Four estimates tested against bounds for a lattice exciton on a square pyramid

The bonds ⟨ij⟩ are 1–2, 1–4, 1–5, 2–3, 2–5, 3–4, 3–5, 4–5. An electron hops with amplitude −t and a hole with −t′. They have energy U on the same site and V on bonded sites. On which side of the lowest eigenvalue E₀ do the usual estimates from three moments of a state φ fall?
  (a) t = 1; t′ = 4; U = −8; V = −1; φ is built from a configuration of lowest energy
  (b) t = 1; t′ = 2; U = −2; V = 0; φ is built from a configuration of lowest energy

Bounds are rounded outwards (lower ones down, upper ones up), while estimates and Ritz values are rounded to the nearest. Percentages come from the rounded numbers as printed.

(a) Let ψ depend on the particles' sites, in the order named. No off-diagonal element is positive, so by Perron–Frobenius some ground state is nonnegative and has every symmetry. Up to the site permutations (1 2 3 4) and (1 3), the amplitudes (with their weights) are ψ₁ on [1,1] (4), ψ₂ on [1,2] (8), ψ₃ on [1,3] (4), ψ₄ on [1,5] (4), ψ₅ on [5,1] (4), ψ₆ on [5,5] (1). The weight w counts the configurations that share an amplitude. H is symmetric for the squared norm Σ wψ², and ⟨H⟩ = Σ wψ(Hψ)/Σ wψ². On the amplitudes, H acts as
  (Hψ)₁ = −8ψ₁ − 10ψ₂ − 4ψ₄ − ψ₅
  (Hψ)₂ = −5ψ₁ − ψ₂ − 5ψ₃ − 4ψ₄ − ψ₅
  (Hψ)₃ = −10ψ₂ − 4ψ₄ − ψ₅
  (Hψ)₄ = −4ψ₁ − 8ψ₂ − 4ψ₃ − 3ψ₄ − ψ₆
  (Hψ)₅ = −ψ₁ − 2ψ₂ − ψ₃ − 9ψ₅ − 4ψ₆
  (Hψ)₆ = −4ψ₄ − 16ψ₅ − 8ψ₆

φ = (1, 0, 0, 0, 0, 0) has Hφ = (−8, −5, 0, −4, −1, 0) and H²φ = (131, 62, 67, 84, 27, 32). Its means of H, H² and H³ are −32/4, 524/4, −8124/4, so its energy is η = −8, with variance σ² = 67 and third central moment κ = 89. In the span of φ and Hφ, the Ritz values are η + y ± √(y² + σ²) with y = κ/(2σ²), here −983/134 ± √(7921/17956 + 67) ≈ −15.548, 0.876, and φ's squared overlap with the lower state is p = [1 + y/√(y² + σ²)]/2 ≈ 0.540.

For any positive ψ, the lowest level is a weighted average of the entry-by-entry ratios Hψ/ψ, as the overlap of ψ with that nonnegative ground state shows. So the least ratio is a lower bound (Barta), while ⟨H⟩ is an upper bound. ψ = (31, 21, 18, 26, 30, 53) gives Hψ = (−592, −400, −344, −495, −573, −1008), with ratios of about −19.10, −19.05, −19.11, −19.04, −19.1, −19.02. The least gives E₀ ≥ −172/9 ≥ −19.1112, and ⟨H⟩ = (−73408 − 67200 − 24768 − 51480 − 68760 − 53424)/(3844 + 3528 + 1296 + 2704 + 3600 + 2809) ≤ −19.0675.

Hence −19.1112 ≤ E₀ ≤ −19.0675, a gap of 0.39% of the trial energy's depth below the best unsymmetrized configuration (at −8). Numerically (uncertified) E₀ ≈ −19.0676, so the lower bound has over 99% of the slack.

Set against that enclosure, the estimates from φ (with the Ritz values and p unrounded) are
  Weinstein, η − σ: −16.185, above E₀
  Temple, η − σ²/(β − η) with the upper Ritz value for β: −15.548, above E₀
  Davidson, which multiplies the lower Ritz value's gain on η by 2 − p: −19.017, above E₀
  connected moments, η − σ⁴/κ: −58.438, below E₀
Temple's formula has returned the lower Ritz value, an upper bound: it needs a β that is at most the second level. Weinstein's interval η ± σ always holds some level, but here not the lowest.

(b) Now
  (Hψ)₁ = −2ψ₁ − 6ψ₂ − 2ψ₄ − ψ₅
  (Hψ)₂ = −3ψ₁ − 3ψ₃ − 2ψ₄ − ψ₅
  (Hψ)₃ = −6ψ₂ − 2ψ₄ − ψ₅
  (Hψ)₄ = −2ψ₁ − 4ψ₂ − 2ψ₃ − 2ψ₄ − ψ₆
  (Hψ)₅ = −ψ₁ − 2ψ₂ − ψ₃ − 4ψ₅ − 2ψ₆
  (Hψ)₆ = −4ψ₄ − 8ψ₅ − 2ψ₆

φ = (1, 0, 0, 0, 0, 0) has Hφ = (−2, −3, 0, −2, −1, 0) and H²φ = (27, 11, 23, 20, 12, 16). Its means of H, H² and H³ are −8/4, 108/4, −688/4, so η = −2, with σ² = 23 and κ = −26. The Ritz values are −59/23 ± √(169/529 + 23) ≈ −7.394, 2.264, and p ≈ 0.441.

ψ = (30, 25, 24, 31, 32, 47) gives Hψ = (−304, −256, −244, −317, −326, −474), with ratios of about −10.13, −10.24, −10.17, −10.23, −10.19, −10.09. The least gives E₀ ≥ −10.24, and ⟨H⟩ = (−36480 − 51200 − 23424 − 39308 − 41728 − 22278)/(3600 + 5000 + 2304 + 3844 + 4096 + 2209) ≤ −10.1846.

Hence −10.24 ≤ E₀ ≤ −10.1846, a gap of 0.68% of the trial energy's depth below the best unsymmetrized configuration (at −2). Numerically E₀ ≈ −10.1849, so the lower bound has over 99% of the slack.

Set against that enclosure, the estimates from φ (with the Ritz values and p unrounded) are
  Weinstein: −6.796, above E₀
  Temple: −7.394, above E₀
  Davidson: −10.407, below E₀
  connected moments: 18.346, above E₀